Li₃Be¹²⁺ as a long rectangle: a lower bound from the local energy of a combination of Slater functions

An electron moves around these fixed nuclei, with positions (x, y, z) in bohr:
  1: charge 4 at (0.74, 0.37, 0)
  2: charge 3 at (0.74, −0.63, 0)
  3: charge 3 at (−1.26, 0.37, 0)
  4: charge 3 at (−1.26, −0.63, 0)
E is the ground-state energy. In atomic units, without the constant repulsion between the nuclei, H = −∇²/2 + V, where V is the sum over the nuclei of −(charge)/(distance from the nucleus). Write Δ for ∇².
A variational calculation with many Gaussians gives E ≈ −14.03 (computed). The task is to prove a lower bound without a basis set.

Terms that are alike share a coefficient, and are written as sums:
  Σ is over all the nuclei
  Σ_A is over nucleus 1
  Σ_B is over nucleus 2
  Σ_K is over the pair (1, 2), 1.0 apart
  Σ_L is over the pair (3, 4), 1.0 apart
  Σ_M is over the pair (1, 3), 2.0 apart
  Σ_N is over the pair (2, 4), 2.0 apart
  Σ_O is over the pair (1, 4), 2.2 apart
  Σ_P is over the pair (2, 3), 2.2 apart
Inside a sum, a is the electron's distance from the first nucleus and b from the second. So |∇a| = 1 and Δa = 2/a, and c = ∇a·∇b is the cosine of the angle between the directions to the two nuclei. Also r² = x² + y² + z².

For a positive function P, which may have cusps but no kink across a surface, the local energy of φ = P is
  W = Hφ/φ = V − ΔP/(2P).
For any state ψ, integration by parts gives ⟨ψ|H − W|ψ⟩ = ∫|∇ψ − ψ∇φ/φ|²/2 ≥ 0, so E ≥ inf W (Barta's inequality). If P is a linear combination of fixed functions, W ≥ a given bound is one linear constraint on the coefficients for each point, so the best bound comes from linear programs, and needs no integrals. Only a few constraints are active. Adding a multiple of f to P changes W at the rate ((V − W)f − Δf/2)/P. The sum of these rates, weighted by the active constraints' Lagrange multipliers, is the rate at which the best bound starts to change, so it gives the coefficient's sign. The exception is an f that outgrows P far away, as a negative coefficient would then make P negative. Limits are for ε → 0⁺. Where W diverges, the constraint is that its leading coefficient is not negative, and the rates are those of that coefficient. The rates use the printed coefficients. Multipliers and optimized values are only computed. The multipliers add up to 1, apart from those where W diverges, and negligible ones are left out. “Proved” means that P > 0 and W ≥ the bound were verified for all configurations by interval arithmetic on boxes, with 1/r as a coordinate far away, and with each pole bounded through its coefficient. Proved bounds are rounded down, and the gaps and their percentages come from the bounds and E as printed.

Far away, W tends to −k²/2 if P falls off as exp(−kr), so the bound can only approach E if k ≤ √(−2E) ≈ 5.30. Start with equal orbitals on all the nuclei, P = Σ(exp(−4.5a)). At a nucleus, W has a pole with coefficient 4.5/P minus the charge. For one nucleus of each kind:
  nucleus 1: P ≈ 1.011, coefficient 0.451
  nucleus 2: P ≈ 1.011, coefficient 1.451
  nucleus 3: P ≈ 1.011, coefficient 1.451
  nucleus 4: P ≈ 1.011, coefficient 1.451
No pole is negative, and E ≥ −18.2 is proved, which leaves a gap of 4.2 to the computed E. W is lowest at (0.66, −0.1, 0), 0.48 from nucleus 1, which is constraint (1).

Each new term comes from a scan of simple ones, with exponents and constants sized from the variational calculation. Every candidate in turn is added, with all the coefficients roughly optimized, and is set aside if that fails or makes them very large. One of the rest is picked by how close its bound comes to the computed E, with a penalty for a long formula. The other candidates shown are sampled afterwards, favouring those that gain, but leaving out any that beat it or nearly tie. Pairs of the candidates shown are tried too, though some may be skipped. A pair is kept only if it looks clearly better than those tried that include the term picked and have no tiny coefficient. The search also tries dropping a term that it added earlier. These tries are reported only when they are adopted.

Round 1. About 200 candidates are tried for a term βf, including these:
  f = Σ_O((a + b)² exp(−2.25a − 2.25b)), Δf = Σ_O((4(a + b)/a − 4.5(a + b)²/a + 4(a + b)/b − 4.5(a + b)²/b + 4(1 + c) − 18(1 + c)(a + b) + 10.125(1 + c)(a + b)²) exp(−2.25a − 2.25b)). It outgrows P far away, so β ≥ 0.
  f = Σ_L(exp(−0.9a − 3.6b)), Δf = Σ_L((−1.8/a − 7.2/b + 0.81(17 + 8c)) exp(−0.9a − 3.6b)).
  f = Σ_P((b² − a²) exp(−6b)), Δf = Σ_P((12a²/b − 36b − 36a² + 24ac + 36b²) exp(−6b)).
  f = Σ_B(a³ exp(−4.5a)), Δf = Σ_B((12a − 36a² + 20.25a³) exp(−4.5a)). It outgrows P far away, so β ≥ 0.
  f = Σ_K((a + b) exp(−2.25a − 2.25b)), Δf = Σ_K((2/a − 4.5(a + b)/a + 2/b − 4.5(a + b)/b − 9(1 + c) + 10.125(1 + c)(a + b)) exp(−2.25a − 2.25b)). It outgrows P far away, so β ≥ 0.
  f = Σ_M(a² exp(−4.5b)), Δf = Σ_M((6 − 9a²/b + 20.25a² − 18ac) exp(−4.5b)). It outgrows P far away, so β ≥ 0.
  f = Σ_B(a exp(−4.5a)), Δf = Σ_B((2/a − 18 + 20.25a) exp(−4.5a)). It outgrows P far away, so β ≥ 0.
With all the coefficients optimized again:
  f | rate at (1) | best β | bound
  Σ_O((a + b)² exp(−2.25a − 2.25b)) | 0.44 | 5.3 | −16.9
  Σ_L(exp(−0.9a − 3.6b)) | −0.0040 | no gain (meaning under about 1% of what is left to gain)
  Σ_P((b² − a²) exp(−6b)) | −0.00081 | no gain
  Σ_B(a³ exp(−4.5a)) | 0.25 | 4.3 | −17.5
  Σ_K((a + b) exp(−2.25a − 2.25b)) | 3.1 | 1.6 | −16.8
  Σ_M(a² exp(−4.5b)) | −0.0028 | no gain
  Σ_B(a exp(−4.5a)) | 1.0 | 1.5 | −17.5
Keep Σ_K((a + b) exp(−2.25a − 2.25b)), so that P = Σ(exp(−4.5a)) + β Σ_K((a + b) exp(−2.25a − 2.25b)).
With β = 1.5, E ≥ −16.9 is proved, which leaves a gap of 2.9.
At the optimum, the active constraints are:
  (1) (−0.62, −0.12, 0), 0.81 from nucleus 3: multiplier 1
  (2) (0.74 + ε, 0.37, 0), on nucleus 1: the coefficient of 1/ε in W, multiplier 0.31

Round 2. About 200 candidates are tried for a term γf, including these:
  f = r² exp(−4.5√(0.3 + r²)), Δf = (6 + 20.25r⁴/(0.3 + r²) + 4.5r⁴/((0.3 + r²)√(0.3 + r²)) − 31.5r²/√(0.3 + r²)) exp(−4.5√(0.3 + r²)). It outgrows P far away, so γ ≥ 0.
  f = Σ_K(exp(−4.5a)/(1 + b)), Δf = Σ_K((−9/(a(1 + b)) + 20.25/(1 + b) − 2/(b(1 + b)²) + 9c/(1 + b)² + 2/(1 + b)³) exp(−4.5a)).
  f = Σ_K((a − b) exp(−4.5a)), Δf = Σ_K((2/a − 2/b − 18 + 9b/a + 20.25a − 20.25b + 9c) exp(−4.5a)).
  f = Σ_O(exp(−2.25a − 2.25b)), Δf = Σ_O((−4.5/a − 4.5/b + 10.125(1 + c)) exp(−2.25a − 2.25b)).
With all the coefficients optimized again:
  f | rates at (1), (2) | weighted sum | best γ | bound
  r² exp(−4.5√(0.3 + r²)) | 1.3, −0.027 | 1.3 | 0.50 | −16.66
  Σ_K(exp(−4.5a)/(1 + b)) | −0.037, 0.21 | 0.028 | no gain
  Σ_K((a − b) exp(−4.5a)) | 0.027, −1.3 | −0.38 | no gain
  Σ_O(exp(−2.25a − 2.25b)) | 0.87, −0.0099 | 0.87 | 10 | −16.18
Keep Σ_O(exp(−2.25a − 2.25b)), so that P = Σ(exp(−4.5a)) + β Σ_K((a + b) exp(−2.25a − 2.25b)) + γ Σ_O(exp(−2.25a − 2.25b)).
With γ = 10 and β = 1, E ≥ −16.2 is proved, which leaves a gap of 2.2.
At the optimum, the active constraints are:
  (1) (0.75, 0.126, 0), 0.24 from nucleus 1: multiplier 0.95
  (2) (−1.28, −0.11, 0), 0.48 from nucleus 3: multiplier 0.05

Round 3. So far k = 4.5. Try other values in P = Σ(exp(−ka)) + β Σ_K((a + b) exp(−0.5ka − 0.5kb)) + γ Σ_O(exp(−0.5ka − 0.5kb)), optimizing the coefficients for each:
  k = 3.8: no bound
  k = 4.2: −16.72
  k = 4.5: −16.18
  k = 4.6: −16.19
  k = 4.9: −16.61
  k = 5.2: −17.34
So k stays at 4.5.

Round 4. About 200 candidates are tried for a term δf, including these:
  f = Σ_K(exp(−4.5a)/(1 + b)).
  f = Σ_O(b exp(−4.5a)), Δf = Σ_O((2/b − 9b/a + 20.25b − 9c) exp(−4.5a)).
  f = Σ_O(exp(−2.25a − 4.5b)), Δf = Σ_O((−4.5/a − 9/b + 5.0625(5 + 4c)) exp(−2.25a − 4.5b)).
  f = Σ_K(a² exp(−4.5b)), Δf = Σ_K((6 − 9a²/b + 20.25a² − 18ac) exp(−4.5b)). It outgrows P far away, so δ ≥ 0.
  f = x exp(−6√(0.3 + r²)), Δf = (36r²x/(0.3 + r²) + 6r²x/((0.3 + r²)√(0.3 + r²)) − 30x/√(0.3 + r²)) exp(−6√(0.3 + r²)).
  f = Σ_O(a exp(−4.5b)), Δf = Σ_O((2/a − 9a/b + 20.25a − 9c) exp(−4.5b)).
With all the coefficients optimized again:
  f | rates at (1), (2) | weighted sum | best δ | bound
  Σ_K(exp(−4.5a)/(1 + b)) | 1.6, −0.00099 | 1.5 | 5.1 | −15.69
  Σ_O(b exp(−4.5a)) | 0.52, −0.0024 | 0.49 | 0.60 | −16.10
  Σ_O(exp(−2.25a − 4.5b)) | −0.00037, −0.00059 | −0.00038 | no gain
  Σ_K(a² exp(−4.5b)) | −0.38, −0.0060 | −0.36 | no gain
  x exp(−6√(0.3 + r²)) | −0.026, 0.0067 | −0.024 | −5.8 | −16.06
  Σ_O(a exp(−4.5b)) | −0.0011, −1.1 | −0.056 | no gain
Keep Σ_K(exp(−4.5a)/(1 + b)), so that P = Σ(exp(−4.5a)) + β Σ_K((a + b) exp(−2.25a − 2.25b)) + γ Σ_O(exp(−2.25a − 2.25b)) + δ Σ_K(exp(−4.5a)/(1 + b)).
With δ = 5, γ = 80 and β = 1.7, E ≥ −15.71 is proved, which leaves a gap of 1.7.
At the optimum, the active constraints are:
  (1) (−1.38, −0.04, 0), 0.43 from nucleus 3: multiplier 0.97
  (2) (0.68, −0.37, 0), 0.27 from nucleus 2: multiplier 0.02
  (3) (0.76, 0.51, 0), 0.14 from nucleus 1: multiplier 0.01

Round 5. About 200 candidates are tried for a term ηf, including these:
  f = Σ_L(b exp(−4.5a)), Δf = Σ_L((2/b − 9b/a + 20.25b − 9c) exp(−4.5a)).
  f = Σ_L(exp(−3.6a − 0.9b)), Δf = Σ_L((−7.2/a − 1.8/b + 0.81(17 + 8c)) exp(−3.6a − 0.9b)).
  f = Σ_A(a² exp(−6a)), Δf = Σ_A((6 − 36a + 36a²) exp(−6a)).
  f = Σ_M(a exp(−4.5b)), Δf = Σ_M((2/a − 9a/b + 20.25a − 9c) exp(−4.5b)).
  f = Σ_P((a + b)² exp(−2.25a − 2.25b)), Δf = Σ_P((4(a + b)/a − 4.5(a + b)²/a + 4(a + b)/b − 4.5(a + b)²/b + 4(1 + c) − 18(1 + c)(a + b) + 10.125(1 + c)(a + b)²) exp(−2.25a − 2.25b)). It outgrows P far away, so η ≥ 0.
With all the coefficients optimized again:
  f | rates at (1), (2), (3) | weighted sum | best η | bound
  Σ_L(b exp(−4.5a)) | −2.0, −0.0021, −0.0028 | −1.9 | no gain
  Σ_L(exp(−3.6a − 0.9b)) | 2.1, −0.0013, −0.00098 | 2.0 | 0.70 | −14.93
  Σ_A(a² exp(−6a)) | −0.00029, −0.024, −0.23 | −0.0031 | no gain
  Σ_M(a exp(−4.5b)) | 1.4, −0.00093, −0.00049 | 1.4 | 0.41 | −15.51
  Σ_P((a + b)² exp(−2.25a − 2.25b)) | 0.13, 0.043, −0.067 | 0.13 | 5.4 | −15.23
Keep Σ_L(exp(−3.6a − 0.9b)), so that P = Σ(exp(−4.5a)) + β Σ_K((a + b) exp(−2.25a − 2.25b)) + γ Σ_O(exp(−2.25a − 2.25b)) + δ Σ_K(exp(−4.5a)/(1 + b)) + η Σ_L(exp(−3.6a − 0.9b)).
With η = 0.7, δ = 2, γ = 9 and β = 1.8, E ≥ −14.94 is proved, which leaves a gap of 0.91.
At the optimum, the active constraints are:
  (1) (0.54, 0.52, 0), 0.25 from nucleus 1: multiplier 0.737
  (2) (0.69, −0.13, 0), 0.50 from nuclei 1 and 2: multiplier 0.26
  (3) (−1.2, −0.18, 0), 0.45 from nucleus 4: multiplier 0.003

Round 6. About 190 candidates are tried for a term ζf, including these:
  f = Σ_O(exp(−3a − 3b)), Δf = Σ_O((−6/a − 6/b + 18 + 18c) exp(−3a − 3b)).
  f = Σ_K(ab exp(−3a − 3b)), Δf = Σ_K((2a/b + 2b/a − 6a(2 + c) − 6b(2 + c) + 2c + 18ab(1 + c)) exp(−3a − 3b)).
  f = Σ_M(exp(−4.5a)/(1 + b)), Δf = Σ_M((−9/(a(1 + b)) + 20.25/(1 + b) − 2/(b(1 + b)²) + 9c/(1 + b)² + 2/(1 + b)³) exp(−4.5a)).
  f = Σ_N((b² − a²) exp(−6b)), Δf = Σ_N((12a²/b − 36b − 36a² + 24ac + 36b²) exp(−6b)).
  f = Σ_O(ab exp(−3a − 3b)), Δf = Σ_O((2a/b + 2b/a − 6a(2 + c) − 6b(2 + c) + 2c + 18ab(1 + c)) exp(−3a − 3b)).
With all the coefficients optimized again:
  f | rates at (1), (2), (3) | weighted sum | best ζ | bound
  Σ_O(exp(−3a − 3b)) | 0.00086, −0.00041, 0.0039 | 0.00054 | no gain
  Σ_K(ab exp(−3a − 3b)) | −0.0093, 0.13, −0.00075 | 0.027 | 8.9 | −14.77
  Σ_M(exp(−4.5a)/(1 + b)) | 0.36, −0.20, −0.0020 | 0.21 | 2.7 | −14.70
  Σ_N((b² − a²) exp(−6b)) | −0.00017, −0.00041, 5.0 | 0.015 | no gain
  Σ_O(ab exp(−3a − 3b)) | −0.0032, 0.00055, 0.0039 | −0.0022 | −26 | −14.89
Keep Σ_M(exp(−4.5a)/(1 + b)), so that P = Σ(exp(−4.5a)) + β Σ_K((a + b) exp(−2.25a − 2.25b)) + γ Σ_O(exp(−2.25a − 2.25b)) + δ Σ_K(exp(−4.5a)/(1 + b)) + η Σ_L(exp(−3.6a − 0.9b)) + ζ Σ_M(exp(−4.5a)/(1 + b)).
With ζ = 3, η = 1, δ = 3, γ = 6 and β = 3.4, E ≥ −14.72 is proved, which leaves a gap of 0.69.

So far, P = Σ(exp(−4.5a)) + 3.4 Σ_K((a + b) exp(−2.25a − 2.25b)) + 6 Σ_O(exp(−2.25a − 2.25b)) + 3 Σ_K(exp(−4.5a)/(1 + b)) + Σ_L(exp(−3.6a − 0.9b)) + 3 Σ_M(exp(−4.5a)/(1 + b))
gives E ≥ −14.72. The gap is 4.9% of the binding energy, −E.

The search went further. Those steps are left out, as each gained little or was not proved, but they did lead to a better bound. The best one proved is E ≥ −14.61, which leaves a gap of 0.58, and comes from
  P = Σ(exp(−4.5a)) + 4.1 Σ_K((a + b) exp(−2.25a − 2.25b)) + 7 Σ_O(exp(−2.25a − 2.25b)) + 4.2 Σ_K(exp(−4.5a)/(1 + b)) + 2 Σ_L(exp(−3.6a − 0.9b)) + 2.6 Σ_M(exp(−4.5a)/(1 + b)) + 0.13 Σ_K(b² exp(−4.5a)).